Ground-state phase diagram of the hard-core lattice gas on the square bilayer

The infinite square bilayer consists of the integer points (x, y, z) with z = 0 or 1, with metric R² = x² + y² + z². Each site has an occupation n = 0 or 1, and H = Σ V nᵢnⱼ − Σ μ nᵢ, counting each pair once, with couplings labelled by symmetry class. No two particles may form a pair of class 1.

class | R² | example | pairs per site
1 | 1 | (0,0,0) to (1,0,0), Δz = 0 | 2
1′ | 1 | (0,0,0) to (0,0,1), Δz = ±1 | 1/2
2 | 2 | (0,0,0) to (1,0,1), Δz = ±1 | 2
2′ | 2 | (0,0,0) to (1,1,0), Δz = 0 | 2

Bound the ground-state energy per site, E₀, for all real V₁′, V₂, V₂′ and μ.

With spatial averages θ = ⟨n⟩ and P = ⟨nᵢnⱼ⟩, the energy per site is E = −μθ + (1/2)V₁′P₁′ + 2V₂P₂ + 2V₂′P₂′. An inequality that holds in every state of a small cluster can be averaged over all the cluster's symmetry images. That makes it a linear constraint on these moments in any configuration, periodic or not. Below, a, b, c, … are the values on a cluster's sites, in order, and brackets give the classes of their pairs.

On the pair a (0,0,0), b (1,1,0) [in class 2′], L₁ = ⟨a(1−b)⟩ = θ − P₂′ ≥ 0.
On the right triangle a (0,0,0), b (1,0,0), c (0,0,1) [ab excluded; ac in class 1′; bc in 2], the integer N = a+b−c has ⟨N⟩ = θ and ⟨N²⟩ = 3θ − 2P₁′ − 2P₂, so N(N−1) ≥ 0 gives L₂ = θ − P₁′ − P₂ ≥ 0.
On the tetrahedron a (0,0,0), b (1,0,0), c (0,1,0), d (0,0,1) [ab, ac excluded; ad in 1′; bd, cd in 2; bc in 2′], N = a+b+c−d has ⟨N⟩ = 2θ and ⟨N²⟩ = 4θ − 2P₁′ − 4P₂ + 2P₂′, so N(N−1) ≥ 0 gives L₃ = θ − P₁′ − 2P₂ + P₂′ ≥ 0.
On the square a (0,0,0), b (1,0,0), c (0,1,0), d (1,1,0) [ab, ac, bd, cd excluded; ad, bc in 2′], N = a+b+c+d has ⟨N⟩ = 4θ and ⟨N²⟩ = 4θ + 4P₂′, so (N−1)(N−2) ≥ 0 gives L₄ = 1 − 4θ + 2P₂′ ≥ 0.
On the square a (0,0,0), b (1,0,0), c (0,0,1), d (1,0,1) [ab, cd excluded; ac, bd in 1′; ad, bc in 2], N = a+b+c+d has ⟨N⟩ = 4θ and ⟨N²⟩ = 4θ + 4P₁′ + 4P₂, so (N−1)(N−2) ≥ 0 gives L₅ = 1 − 4θ + 2P₁′ + 2P₂ ≥ 0.

These, with the obvious P₁′ ≥ 0, P₂ ≥ 0 and P₂′ ≥ 0, enclose a polytope with 7 vertices. As E is linear, its least value at a vertex bounds E₀ from below.

vertex | k with Lₖ = 0 | θ | P₁′ | P₂ | P₂′ | E
I | 1, 2, 3 | 0 | 0 | 0 | 0 | 0
II | 1, 2, 4, 5 | 1/2 | 1/2 | 0 | 1/2 | (V₁′ + 4V₂′ − 2μ)/4
III | 1, 2, 3, 4, 5 | 1/2 | 0 | 1/2 | 1/2 | (2V₂ + 2V₂′ − μ)/2
IV | 1, 5 | 1/4 | 0 | 0 | 1/4 | (2V₂′ − μ)/4
V | 2, 3, 4 | 1/4 | 1/4 | 0 | 0 | (V₁′ − 2μ)/8
VI | 3, 4 | 1/4 | 0 | 1/8 | 0 | (V₂ − μ)/4
VII | 4, 5 | 1/4 | 0 | 0 | 0 | −μ/4

Periodic structures realize these:
I: the empty lattice.
II: particles only where x + y ≡ 0 mod 2 (4-site cell).
III: particles only where x + y + z ≡ 0 mod 2 (4-site cell).
IV: particles only at (0,0,1), with periods (1,1,0), (1,−1,0) (4-site cell).
V: particles only at (0,0,0), (0,0,1), with periods (2,0,0), (0,2,0) (8-site cell).
VI: particles only at (0,0,0), (1,0,1), with periods (2,0,0), (0,2,0) (8-site cell).
VII: particles only at (0,0,0), (1,1,1), with periods (2,0,0), (0,2,0) (8-site cell).

As all 7 are realized, the bound is always exact. A realized vertex is a ground state wherever no adjacent vertex (in brackets) is lower, for example:
V: 2μ ≥ V₁′ (I), V₁′ + 8V₂′ ≥ 2μ (II), 8V₂ + 8V₂′ ≥ V₁′ + 2μ (III), 2V₂ ≥ V₁′ (VI), V₁′ ≤ 0 (VII).
VI: μ ≥ V₂ (I), 3V₂ + 4V₂′ ≥ μ (III), V₁′ ≥ 2V₂ (V), V₂ ≤ 0 (VII).
VII: μ ≥ 0 (I), V₁′ + 4V₂′ ≥ μ (II), 4V₂ + 4V₂′ ≥ μ (III), V₂′ ≥ 0 (IV), V₁′ ≥ 0 (V), V₂ ≥ 0 (VI).

The last table starts from the box in which each moment has its own range, and admits the Lₖ by cluster size. It counts the region's vertices and those that a structure realizes. The searches whose results were kept took 0.01 s, with candidate clusters and inequalities already listed.

inequalities | vertices | realized | relative volume
none | 16 | 1 | 683
up to 2 sites | 12 | 1 | 341
up to 3 sites | 7 | 1 | 85.3
up to 4 sites | 7 | 7 | 1.00